A two-dimensional donor at the focus of a hard ellipse

Let r₁ and r₂ be the distances from z = −0.25 and z = 0.25 on the axis. An electron is kept to r₁ + r₂ < 1.5, with ψ = 0 on the boundary and H = −½∇² − 1/r₂, in effective atomic units. Enclose E, the lowest level that is odd in y, in the continuum (y, z) plane.

Bounds are rounded outwards (lower ones down, upper ones up), as are the least and greatest ratios before they are added. Gaps come from the printed numbers.

Removing the wall gives E ≥ −2/9. The disc of radius 0.5 about the nucleus fits inside, so a local-energy bound in it gives E ≤ 25.22. The disc of radius 1 contains the cavity, so a local-energy bound in it gives E ≥ 5.2427.

With ξ, η = (r₁ ± r₂)/0.5 and ψ = y f(ξ)g(η), 2r₁r₂(H − ε)ψ/ψ = α(ξ) + β(η), where
  αf = (1 − ξ²)f″ − 3ξf′ − (0.125εξ² + ½ξ)f,
  βg = (η² − 1)g″ + 3ηg′ + (0.125εη² − ½η)g.
For positive f and g that vanish at the wall, min α + min β ≥ 0 proves E ≥ ε, and max α + max β ≤ 0 proves E ≤ ε, since (H − ε)ψ/ψ then has one sign (Barta). Put ξ = 1 + 2t in f and η = 1 − 2t in g, with derivatives in t from now on. When a quotient's numerator and denominator are expanded in t^j(1 − t)^(n − j), it is a weighted mean of the ratios of their coefficients.

At ε = 11.4:
  αf = −(t + t²)f″ − (1.5 + 3t)f′ − (1.925 + 6.7t + 5.7t²)f, and a finite α needs f″(1) = −(9/4)f′(1),
  f = (1 − t)(58 − 9t − 20t² − 3t³ + 8t⁴ − 2t⁵) = 58 − 67t − 11t² + 17t³ + 11t⁴ − 10t⁵ + 2t⁶,
  α = (−11.15 − 14.775t + 34.2t² + 4.075t³ − 57.3t⁴ + 63.35t⁵ − 32.2t⁶ + 11.4t⁷)/(58 − 9t − 20t² − 3t³ + 8t⁴ − 2t⁵),
  with ratios −11.15/58 ≈ −0.192, −92.825/397 ≈ −0.234, −288.6/1144 ≈ −0.252, −436.8/1792 ≈ −0.244, −384.75/1646 ≈ −0.234, −197.875/887 ≈ −0.223, −56.8/260 ≈ −0.218, −2.4/32 ≈ −0.075.
  βg = −(t − t²)g″ − (1.5 − 3t)g′ + (0.925 − 4.7t + 5.7t²)g,
  g = 8 + 3t − 5t² − t³ + t⁴,
  β = (2.9 − 0.825t − 2.625t² + 6.675t³ + 1.125t⁴ − 10.4t⁵ + 5.7t⁶)/(8 + 3t − 5t² − t³ + t⁴),
  with ratios 2.9/8 ≈ 0.363, 16.575/51 ≈ 0.325, 36.75/130 ≈ 0.283, 45.925/169 ≈ 0.272, 40.65/118 ≈ 0.344, 14.65/42 ≈ 0.349, 2.55/6 ≈ 0.425.
Since −0.26 + 0.27 > 0, E ≥ 11.4.

At ε = 12:
  αf = −(t + t²)f″ − (1.5 + 3t)f′ − (2 + 7t + 6t²)f,
  f = (1 − t)(42 − 2t − 22t² + 5t³ + t⁴) = 42 − 44t − 20t² + 27t³ − 4t⁴ − t⁵,
  α = (−18 + 8t − 19.5t² − 2.5t³ + 60t⁴ − 37t⁵ − 6t⁶)/(42 − 2t − 22t² + 5t³ + t⁴),
  with ratios −18/42 ≈ −0.429, −100/250 ≈ −0.400, −249.5/598 ≈ −0.417, −360.5/737 ≈ −0.489, −254.5/494 ≈ −0.515, −70.5/171 ≈ −0.412, −15/24 ≈ −0.625.
  βg = −(t − t²)g″ − (1.5 − 3t)g′ + (1 − 5t + 6t²)g,
  g = 7 + 3t − 5t² − t³ + t⁴,
  β = (2.5 + 2t − 7.5t² + 9t³ − 11t⁵ + 6t⁶)/(7 + 3t − 5t² − t³ + t⁴),
  with ratios 2.5/7 ≈ 0.357, 17/45 ≈ 0.378, 40/115 ≈ 0.348, 49/149 ≈ 0.329, 39.5/103 ≈ 0.383, 11/36 ≈ 0.306, 1/5 ≈ 0.200.
Since −0.40 + 0.39 < 0, E ≤ 12.

Polynomials fitted to flatten α and β do better, and are checked exactly. Numerical solutions guide the fits and each ε. The ranges are taken at ε ≈ E, and gaps are relative to the rise 11.9 above the free level. Degree 2 gave no enclosure.
degree | range of α | range of β | lower | upper | relative gap | seconds
3 | 1.2 | 0.062 | 9.6 | 16.8 | 0.61 | 0.2
4 | 0.065 | 0.0050 | 11.54 | 11.77 | 0.019 | 0.1
6 | 7.1e-4 | 5.4e-5 | 11.6979 | 11.7004 | 2.1e-4 | 0.1
8 | 3.7e-6 | 3.3e-7 | 11.699096 | 11.699110 | 1.2e-6 | 0.2
11 | 3.2e-9 | 8.8e-11 | 11.699103106 | 11.699103118 | 1.0e-9 | 0.2
α and β approach the separation constants −0.3327 and 0.3327 (uncertified).

Scaling the wall and both foci together:
focus's z | lower | upper
0.175 | 25.48158 | 25.48159
0.225 | 14.76899 | 14.76900
0.25 | 11.69910 | 11.69911
0.35 | 5.42272 | 5.42273